Is there a gap in a qutrit chain with the moves 022 ↔ 211 and 122 ↔ 221?

Each site of an infinite chain has the states |0⟩, |1⟩, |2⟩, and H = Σhᵢ, where hᵢ acts on 3 consecutive sites as 2P₁ + P₂, with orthogonal projectors on
P₁: 2|022⟩ + |211⟩
P₂: 2|122⟩ − |221⟩
Bound Δ, the infimum of the positive spectrum over all finite defects and domain walls between zero-energy states.

All bounds are rounded outwards (lower ones down, upper ones up). The percentage width comes from the printed bounds, as does the percentage after “at least”, which is rounded down.

The moves conserve the count N(1) + 2N(2). Up to period 3, the repeating patterns on which no term acts are 0, 1, 2, 01, 02, 12, 001, 002, 011, 012 and 021.

Upper bounds. H maps a finite defect in such patterns only to other shapes and positions of it, and any positive level among these is at least Δ (z is the Bloch phase per step, tried at ±1). A search of hundreds of defects for low levels gave these examples:
- …000 22 000… and …000 211 000… form a closed class, which stays in place. On it 5H = [[8,4], [4,2]]. Here there is 1 zero mode, and the next level is 2.
- …000 122 000…, …000 221 000… and …000 2111 000… form a closed class, which stays in place. On it 5H = [[4,−2,0], [−2,9,4], [0,4,2]]. Here there is 1 zero mode, and the next level is (15 − √57)/10 ≤ 0.7451.
- …222 1 222… only hops, in steps of 2. On it 5H = 5 − 2z − 2z⁻¹. At z = 1 this is 1/5.
- …111 22 111… reaches more than 1000 shapes. Keeping 3, 10, 40, 200, 1000 of them, always adding the narrowest neighbour (widths up to 5, 8, 11, 14, 18), and minimizing ⟨H²⟩/⟨H⟩, which ignores zero modes, gives Δ ≤ 0.632, 0.233, 0.163, 0.132, 0.117, the last at z = 1.

On 4 sites, h₁+h₂ splits the strings on which it acts into connected classes:
0022 0211 (and 3 more with this spectrum): [[8,4], [4,2]]/5, eigenvalues 0, 2
0122 0221 2111: [[4,−2,0], [−2,9,4], [0,4,2]]/5, characteristic polynomial x(25x² − 75x + 42), eigenvalues 0, (15 − √57)/10, (15 + √57)/10
1122 1221 2022 2211: [[4,−2,0,0], [−2,5,0,−2], [0,0,8,4], [0,−2,4,3]]/5, characteristic polynomial x(25x³ − 100x² + 119x − 40), eigenvalues 0, 0.571, 1.34, 2.09
1220 2210 (and 2 more with this spectrum): [[4,−2], [−2,1]]/5, eigenvalues 0, 1

On 5 sites, h₁+h₂+h₃ has these lowest classes:
01122 01221 02022 02211 21111: [[4,−2,0,0,0], [−2,5,0,−2,0], [0,0,8,4,0], [0,−2,4,11,4], [0,0,0,4,2]]/5, characteristic polynomial x(625x⁴ − 3750x³ + 7375x² − 5710x + 1424), eigenvalues 0, 0.481, 1.15, 1.38, 2.99
02222 21122 21221 22022 22211: [[8,4,0,0,0], [4,6,−2,0,0], [0,−2,5,0,−2], [0,0,0,8,4], [0,0,−2,4,3]]/5, characteristic polynomial x(625x⁴ − 3750x³ + 7775x² − 6350x + 1616), eigenvalues 0, 0.462, 1.18, 2.07, 2.28
11122 11221 12022 12211 20122 20221 22111: [[4,−2,0,0,0,0,0], [−2,5,0,−2,0,0,0], [0,0,8,4,0,0,0], [0,−2,4,7,0,0,−2], [0,0,0,0,4,−2,0], [0,0,0,0,−2,9,4], [0,0,0,−2,0,4,3]]/5, eigenvalues 0, 0.403, 0.697, 0.857, 1.35, …
11220 12210 20220 22110 (and 1 more with this spectrum): [[4,−2,0,0], [−2,5,0,−2], [0,0,8,4], [0,−2,4,3]]/5, characteristic polynomial x(25x³ − 100x² + 119x − 40), eigenvalues 0, 0.571, 1.34, 2.09
12122 12221 22121 (and 1 more with this spectrum): [[4,−2,0], [−2,5,−2], [0,−2,1]]/5, eigenvalues 0, 3/5, 7/5

Lower bounds. Let εₘ be the least nonzero level of m consecutive terms with open ends. Terms more than 2 apart commute, so their products are ≥ 0, and ‖h‖ ≤ 2. Squaring the block and adding its translates, as Knabe did, then gives Δ ≥ (mεₘ − 2² × 2)/(m − 2), which no length below makes positive. More flexibly, a semidefinite program makes Σᵢⱼhᵢhⱼ/(m − |i − j|) − γΣhᵢ/m + Y⊗1 − 1⊗Y ≥ 0 on the block, where Y acts on the excited states of m − 1 terms, within each class of strings that they connect. Over all translates Y cancels and only distant products are missing, so H² ≥ γH and Δ ≥ γ.
m | largest matrix | εₘ ≥ | in the class of | unknowns in Y | γ | seconds
3 | 7 | 0.4026 | 11122 | 16 | fails (≈ −0.027) | 0.04
4 | 12 | 0.3069 | 111122 | 94 | 0.0117 | 0.5
5 | 20 | 0.2507 | 1111122 | 490 | 0.0806 | 2
6 | 38 | 0.2095 | 01112222 | 2407 | 0.0871 | 11

What mattered at m = 5. Each version of that inequality is limited by a worst block state (uncertified), whose products at distance 0, 1, … add up to about the best γ, in units of its energy. With Y = 0 it has 33, 19, 27, 12, 9% of its energy on successive terms, whereas Y forces equal shares.
version | % of its energy in the leading parts of h | products by distance | γ
Y = 0 | P₂: 64, P₁: 36 | 1.363, −0.521, −0.979, ≈0, ≈0 | none
no products beyond distance 2 | P₂: 87, P₁: 13 | 1.1349, −0.4455, −0.6809 | 0.00856
full | P₂: 82, P₁: 18 | 1.1791, −0.4939, −0.6110, 0.0034, 0.0031 | 0.0806

So 0.0871 ≤ Δ ≤ 0.117, a width of 26% of the upper bound. The level ε₆ exceeds Δ by at least 79%.